Limits on short-range order in an alloy on the hyperoctagon lattice

The infinite hyperoctagon lattice has sites (1,0,−1), (0,0,0), (−1,1,0), (0,−1,1), repeated with periods (2,2,2), (2,−2,2) and (−2,2,2), with metric R² = x² + y² + z². A fraction θ of the sites hold solute atoms (n = 1), and the rest host atoms (n = 0). Each symmetry class of pairs has a mean P = ⟨nᵢnⱼ⟩ and a Warren–Cowley parameter α = (P − θ²)/(θ − θ²).

class | R² | example | pairs per site
1 | 2 | (0,0,0) to (−1,1,0) | 3/2
2 | 6 | (2,1,−1) to (0,0,0) | 3
3 | 10 | (0,0,0) to (3,1,0) | 3
4 | 12 | (0,0,0) to (−2,2,2) | 3

Bound α₄ from both sides, over all arrangements with (θ, α₁, α₂, α₃) = (1/3, −0.1, 0.3, 0.4), (1/2, −0.15, 0, −0.6) or (1/2, 0.15, −0.25, 0.25).

An inequality that holds in every state of a small cluster can be averaged over all the cluster's symmetry images. That makes it a linear constraint on the moments (θ, P₁, P₂, P₃, P₄) in any configuration, periodic or not. Below, a, b, c, … are the values on a cluster's sites, in order, and brackets give the classes of their pairs. Coexisting domains of periodic structures attain any weighted mean of their moments.

For (1/3, −0.1, 0.3, 0.4), P = (1 + 2α)/9.
Trivially P₁ ≥ 0, so α₁ ≥ −1/2. Let I be solute atoms only at (1,−1,−2), (−2,1,−1), (2,1,−1), (0,0,0), (−1,2,1), (2,2,2), (1,0,3), (−2,1,3), (3,1,4), with periods (4,4,4), (4,−4,4), (−4,4,4) (32-site cell, space group R32), with moments (9/32, 0, 1/8, 1/8, 0). Let II be solute atoms only where 2x + y ≡ 0, 1 mod 4 (8-site cell, space group P4₃32), with moments (1/2, 0, 1/2, 0, 0). The mixture (16/21) I + (5/21) II attains it.
On the pair a (0,0,0), b (−1,1,0) [in class 1], L₁ = ⟨b(1−a)⟩ = θ − P₁ ≥ 0.
P₁ = θ − L₁ ≤ 1/3, so α₁ ≤ 1. Let III be the pure host, with moments (0, 0, 0, 0, 0). Let IV be the pure solute, with moments (1, 1, 1, 1, 1). The mixture (2/3) III + (1/3) IV attains it.

Now fix α₁ = −0.1, so that P₁ = 4/45.
On the centred triangle a (1,0,−1), b (0,0,0), c (−1,1,0), d (0,−1,1) [ab, bc, bd in class 1; ac, ad, cd in 2], the integer N = a+b+c+d has ⟨N⟩ = 4θ and ⟨N²⟩ = 4θ + 6P₁ + 6P₂, so (N−1)(N−2) ≥ 0 gives L₂ = 1 − 4θ + 3P₁ + 3P₂ ≥ 0.
P₂ = (4θ + L₂ − 1 − 3P₁)/3 ≥ 1/45, so α₂ ≥ −2/5. Let V be solute atoms only where x + y ≡ 1 mod 4 (4-site cell, space group R32), with moments (1/4, 0, 0, 0, 1/4). Let VI be solute atoms only where z ≡ 0 mod 3 (12-site cell, space group I4₁22), with moments (1/3, 1/9, 0, 2/9, 0). Let VII be solute atoms only where z ≡ 1 mod 2 (4-site cell, space group F222), with moments (1/2, 1/6, 1/6, 1/6, 1/2). The mixture (4/15) V + (3/5) VI + (2/15) VII attains it.
On (2,1,−1), (0,0,0) [in class 2], L₃ = ⟨b(1−a)⟩ = θ − P₂ ≥ 0.
P₂ = θ − L₃ ≤ 1/3, so α₂ ≤ 1. The mixture (19/45) III + (22/45) II + (4/45) IV attains it.

Now fix α₂ = 0.3, so that P₁ = 4/45 and P₂ = 8/45.
Trivially P₃ ≥ 0, so α₃ ≥ −1/2. Let VIII be solute atoms only at (1,0,−1), (2,1,−1), (3,1,0), (−1,−2,1), (0,−1,1), (0,3,1), (1,3,2), (3,1,4), (1,0,7), with periods (4,0,−4), (0,4,−4), (4,4,4) (24-site cell, space group P3₂21), with moments (3/8, 1/6, 1/12, 0, 1/6). The mixture (1/5) III + (8/15) VIII + (4/15) II attains it.
On (1,0,−1), (0,0,0), (3,1,0) [ab in 1; ac in 2; bc in 3], (a+b−c)(a+b−c−1) ≥ 0 gives L₄ = θ + P₁ − P₂ − P₃ ≥ 0.
P₃ = θ + P₁ − P₂ − L₄ ≤ 11/45, so α₃ ≤ 3/5. Let IX be solute atoms only at (0,0,0), (3,1,0), (0,−1,1), (−1,2,1), (−2,2,2), (1,3,2), (1,0,3), (2,1,3), with periods (4,4,0), (4,0,4), (0,4,4) (16-site cell, space group R32), with moments (1/2, 1/8, 1/4, 3/8, 1/4). The mixture (31/90) III + (1/45) II + (28/45) IX + (1/90) IV attains it.

Now fix α₃ = 0.4, so that P₁ = 4/45, P₂ = 8/45 and P₃ = 1/5.
On (1,−1,−2), (0,0,0), (3,1,0) [ab in 2; bc in 3; ac in 4], (a−b+c)(a−b+c−1) ≥ 0 gives L₅ = θ − P₂ − P₃ + P₄ ≥ 0.
P₄ = P₂ + P₃ + L₅ − θ ≥ 2/45, so α₄ ≥ −3/10. Let X be solute atoms only at (0,0,−4), (3,1,−4), (0,−1,−3), (−1,2,−3), (3,2,−3), (0,3,−3), (0,0,0), (−1,1,0), (3,1,0), (0,4,0), (0,−1,1), (−1,2,1), (1,0,3), (−2,1,3), (0,0,4), (−1,1,4), (3,1,4), (0,4,4), (1,0,7), (−2,1,7), (2,1,7), (1,4,7), (0,0,8), (3,1,8), with periods (4,4,0), (4,−4,0), (2,2,14) (56-site cell, space group P2), with moments (3/7, 4/21, 5/42, 2/7, 1/42). Let XI be solute atoms only at (1,3,−2), (2,1,−1), (0,0,0), (−1,1,0), (−1,2,1), (0,3,1), (2,2,2), (1,0,3), with periods (0,4,0), (4,0,4), (4,0,−4) (16-site cell, space group P4₁22), with moments (1/2, 1/6, 1/3, 1/3, 1/6). Let XII be solute atoms only where y ≡ 0, 1 mod 4 (8-site cell, space group P4₁22), with moments (1/2, 1/3, 1/6, 1/3, 0). The mixture (37/225) III + (16/45) I + (7/75) X + (26/75) XI + (1/25) XII only reaches −23/100.
On a (1,0,−1), b (−2,1,−1), c (0,0,0), d (0,−1,1), e (−1,2,1) [ac, cd in 1; ad, bc, be, ce in 2; ab, de in 3; ae, bd in 4], N = a−b+c+d−e has ⟨N⟩ = θ and ⟨N²⟩ = 5θ + 4P₁ − 4P₃ − 4P₄, so N(N−1) ≥ 0 gives L₆ = θ + P₁ − P₃ − P₄ ≥ 0.
P₄ = θ + P₁ − P₃ − L₆ ≤ 2/9, so α₄ ≤ 1/2. Let XIII be solute atoms only at (0,0,−4), (3,1,−4), (1,0,−1), (6,1,−1), (0,0,0), (4,0,0), (8,0,0), (−5,1,0), (−1,2,1), (0,3,1), (1,−1,2), (1,0,3), (5,0,3), (−1,1,4), (0,−1,5), (0,3,5), with periods (2,2,2), (−2,6,−2), (−6,−2,10) (32-site cell, space group C2), with moments (1/2, 5/48, 7/24, 13/48, 5/16). Let XIV be solute atoms only at (2,1,−13), (1,0,−9), (1,0,−5), (2,1,−1), (0,0,0), (12,0,0), (−13,1,0), (3,1,0), (7,1,0), (0,3,1), (0,0,4), (1,0,7), (0,3,9), (1,0,11), (0,3,13), (0,0,16), with periods (2,2,2), (2,−2,2), (16,0,−16) (32-site cell, space group P1), with moments (1/2, 1/8, 1/4, 1/4, 3/8). The mixture (31/90) III + (2/15) XIII + (14/45) XIV + (1/5) IX + (1/90) IV only reaches 39/80. These bounds on α₄ span 53% of a lone pair's range, −1/2 to 1.

For (1/2, −0.15, 0, −0.6), P = (1 + α)/4, so P₁ = 17/80, P₂ = 1/4 and P₃ = 1/10.
On the sites of L₆, N = a+b+c+d+e has ⟨N⟩ = 5θ and ⟨N²⟩ = 5θ + 4P₁ + 8P₂ + 4P₃ + 4P₄, so (N−2)(N−3) ≥ 0 gives L₇ = 3 − 10θ + 2P₁ + 4P₂ + 2P₃ + 2P₄ ≥ 0.
P₄ = (10θ + L₇ − 3 − 2P₁ − 4P₂ − 2P₃)/2 ≥ 3/16, so α₄ ≥ −1/4. Let XV be solute atoms only where 3x + 2z ≡ 0, 1, 2, 3, 5, 10 mod 12 (24-site cell, space group P4₁2₁2), with moments (1/2, 2/9, 1/6, 1/9, 1/3). Let XVI be solute atoms only at (1,3,−2), (1,0,−1), (2,1,−1), (−4,0,0), (0,0,0), (3,5,0), (−1,−2,1), (3,−2,1), (0,−1,1), (−2,2,2), (2,2,2), (1,3,2), (2,1,3), (1,4,3), (3,1,4), (0,−1,5), with periods (4,0,−4), (4,4,4), (4,−4,4) (32-site cell, space group C222₁), with moments (1/2, 1/3, 1/6, 1/8, 5/24). The mixture (1/4) II + (27/80) XV + (9/25) XVI + (21/400) XII attains it.
On the tetrahedron a (0,3,1), b (2,1,3), c (3,1,0), d (0,0,0) [bc, cd, da in 3; ab in 4], one of a = b, b ≠ c, c ≠ d, d ≠ a must fail. Their failure rates obey (2θ − 2P₄) + 3(1 − 2θ + 2P₃) ≥ 1, or L₈ = 1 − 2θ + 3P₃ − P₄ ≥ 0.
P₄ = 1 − 2θ + 3P₃ − L₈ ≤ 3/10, so α₄ ≤ 1/5. Let XVII be solute atoms only where x − z ≡ 0, 2, 6, 7, 11, 12 mod 16 (16-site cell, space group C222), with moments (1/2, 7/24, 1/6, 1/8, 3/8). Let XVIII be solute atoms only at (1,0,−1), (0,0,0), (−1,1,0), (−1,2,1), (0,3,1), (−2,2,2), (1,3,2), (2,1,3), with periods (0,4,0), (4,0,4), (4,0,−4) (16-site cell, space group P4₁22), with moments (1/2, 1/3, 1/3, 1/6, 1/3). The mixture (19/80) II + (7/80) VII + (13/20) XVII + (1/40) XVIII only reaches 11/60. These bounds on α₄ span 23% of a lone pair's range, −1 to 1.

For (1/2, 0.15, −0.25, 0.25), P = (1 + α)/4, so P₁ = 23/80, P₂ = 3/16 and P₃ = 5/16.
P₄ = (10θ + L₇ − 3 − 2P₁ − 4P₂ − 2P₃)/2 ≥ 1/40, so α₄ ≥ −9/10. Let XIX be solute atoms only at (0,3,−3), (1,3,−2), (0,0,0), (3,1,0), (−1,2,1), (3,2,1), (0,3,1), (2,1,3), (0,0,4), (3,1,4), (1,0,7), (0,0,8), with periods (0,4,0), (4,0,−4), (6,2,6) (24-site cell, space group C2), with moments (1/2, 1/4, 1/6, 1/3, 1/12). The mixture (1/16) II + (3/10) XIX + (51/80) XII attains it.
On the sites of L₆, N = b+c+e−a−d has ⟨N⟩ = θ and ⟨N²⟩ = 5θ − 4P₁ + 8P₂ − 4P₃ − 4P₄, so N(N−1) ≥ 0 gives L₉ = θ − P₁ + 2P₂ − P₃ − P₄ ≥ 0.
P₄ = θ − P₁ + 2P₂ − P₃ − L₉ ≤ 11/40, so α₄ ≤ 1/10. Let XX be host atoms only where 3x + 2z ≡ 0, 1, 3, 10 mod 12 (24-site cell, space group P4₁22), with moments (2/3, 4/9, 1/3, 7/18, 1/2). The mixture (1/32) III + (9/20) VI + (3/80) VII + (9/20) XX + (1/32) IV attains it. These bounds on α₄ span 50% of a lone pair's range, −1 to 1.

The searches whose results were kept took 2 s.